Effective mass along ∇x from the ground state's density, in a body-centred cubic lattice with space group I4₁32

In the infinite continuum, H = −∇² + (∇²√ρ)/√ρ has ground state √ρ, where

ρ = 1 − 0.06 C₁ − 0.15 C₂
C₁ = sin(x + y) + sin(x − y) + cyclic
C₂ = cos(2x + 2y) + cos(2x − 2y) + cyclic

For small k along ∇x the lowest band is φ|k|². Bound φ = m/m*, which is also a mean-field condensate's superfluid fraction at this density. “+ cyclic” adds the two images, under x → y → z → x, of all the terms before it in its sum.

Bounds are rounded outwards (lower ones down, upper ones up). Percentages come from the printed numbers.

For periodic u, the state √ρ exp(iκ(x + u)) has energy κ²J, where J = ⟨ρ|∇(x + u)|²⟩ is a mean over the cell. The best u is exact to order κ², so φ = min J. Subdividing the cell proves 0.09 ≤ ρ ≤ 1.47, so φ ≥ 0.09. By Cauchy–Schwarz, any conserved current also gives a lower bound. A uniform one gives φ ≥ 1/⟨1/ρ⟩ ≥ 0.85, and straight streamlines (Leggett) the mean of each line's harmonic mean, φ ≥ 0.93. At fixed x, ρ averages to 1, so no u(x) improves on φ ≤ 1.

Any u has a residual r = ∇·ρ∇(x + u), and correcting it would lower J by exactly ⟨r (−∇·ρ∇)⁻¹ r⟩. Replacing ρ there by its extremes puts the minimum between J − R/0.09 and J − R/1.47, where R = ⟨r (−∇²)⁻¹ r⟩. These 15 waves are needed, with −∇²f = tf:

wave | t | mean square
f₁ = cos x cos y − sin x sin z | 2 | 1/2
f₂ = sin 2x cos 2y + sin 2x cos 2z | 8 | 1/2
f₃ = cos 2x cos y sin z | 6 | 1/8
f₄ = sin x cos 2y sin z + cos x cos y cos 2z | 6 | 1/4
f₅ = cos x sin 2y cos z − sin x sin y sin 2z | 6 | 1/4
f₆ = cos 3x cos y + sin 3x sin z | 10 | 1/2
f₇ = cos x cos 3y + sin x sin 3z | 10 | 1/2
f₈ = sin 3x cos 2y sin z − cos 3x cos y cos 2z | 14 | 1/4
f₉ = sin 2x sin 3y cos z + sin 2x sin y cos 3z | 14 | 1/4
f₁₀ = cos x cos 3y cos 2z − sin x cos 2y sin 3z | 14 | 1/4
f₁₁ = sin 4x | 16 | 1/2
f₁₂ = cos 3x cos 3y − sin 3x sin 3z | 18 | 1/2
f₁₃ = sin 4x cos 2y cos 2z | 24 | 1/8
f₁₄ = sin 2x cos 4y cos 2z + sin 2x cos 2y cos 4z | 24 | 1/4
f₁₅ = sin 4x cos 4y + sin 4x cos 4z | 32 | 1/2

∇x·∇C₁ = 2 f₁ and ∇x·∇C₂ = −4 f₂. So u = 0 has r = −0.12 f₁ + 0.6 f₂ and R = 0.12²×(1/2)/2 + 0.6²×(1/2)/8 ≈ 0.02610, giving 0.710 ≤ φ ≤ 0.983, which gains nothing from below. Next vary u in f₁ and f₂.

−∇·(C₁∇f₁) = 2 f₂ + 6 f₃ + 3 f₅
−∇·(C₂∇f₁) = −f₁ + f₆ + f₇ − 4 f₈ + 4 f₁₀ + 3 f₁₂
−∇·(C₁∇f₂) = 2 f₁ + 6 f₄ − 4 f₆ + 4 f₇ + 10 f₈ + 10 f₉ − 6 f₁₂
−∇·(C₂∇f₂) = 4 f₂ + 8 f₁₁ + 24 f₁₃ + 12 f₁₄ + 8 f₁₅

With coefficients c₁ and c₂, J = 1 + 0.12 c₁ − 0.6 c₂ + 1.075 c₁² − 0.12 c₁c₂ + 3.7 c₂². Near its minimum, u = −0.051 f₁ + 0.08 f₂ has J ≈ 0.9728 and
r = −0.00075 f₁ + 0.00188 f₂ − 0.01836 f₃ + 0.0288 f₄ − 0.00918 f₅ − 0.02685 f₆ + 0.01155 f₇ + 0.0786 f₈ + 0.048 f₉ − 0.0306 f₁₀ + 0.096 f₁₁ − 0.05175 f₁₂ + 0.288 f₁₃ + 0.144 f₁₄ + 0.096 f₁₅.
Then R ≈ 0.00141 (its largest parts being 31% from f₁₃, 20% from f₁₁ and 15% from f₁₄), so 0.957 ≤ φ ≤ 0.972. The best u has the symmetry of ∇x·∇ρ, and all such waves up to a cutoff give:

symmetrized waves in u | J ≤ | φ ≥ | φ ≤ | width/(1 − φ) | time
5 with t ≤ 8 | 0.973 | 0.957 | 0.972 | 51% | 10 ms
15 with t ≤ 14 | 0.973 | 0.959 | 0.972 | 44% | 2 ms
38 with t ≤ 26 | 0.9714 | 0.9668 | 0.9711 | 15% | 6 ms
92 with t ≤ 50 | 0.97083 | 0.96993 | 0.97077 | 2.9% | 2 ms
211 with t ≤ 86 | 0.97070 | 0.97055 | 0.97069 | 0.48% | 14 ms
467 with t ≤ 146 | 0.970670 | 0.970647 | 0.970669 | 0.075% | 35 ms

So 1.030217 ≤ m*/m ≤ 1.030241. Second order in ρ − 1 gives 1 − 0.02610, which is provably too high, by about 11% of 1 − φ.

Changing the modulation gives:

ρ | second order | certified φ
1 − 0.03 C₁ − 0.075 C₂ | 0.9935 | [0.9932, 0.9933]
1 + 0.03 C₁ + 0.075 C₂ | 0.9935 | [0.9934, 0.9935]
1 − 0.15 C₂ | 0.9775 | [0.9738, 0.9739]
1 − 0.06 C₁ | 0.9964 | [0.9963, 0.9964]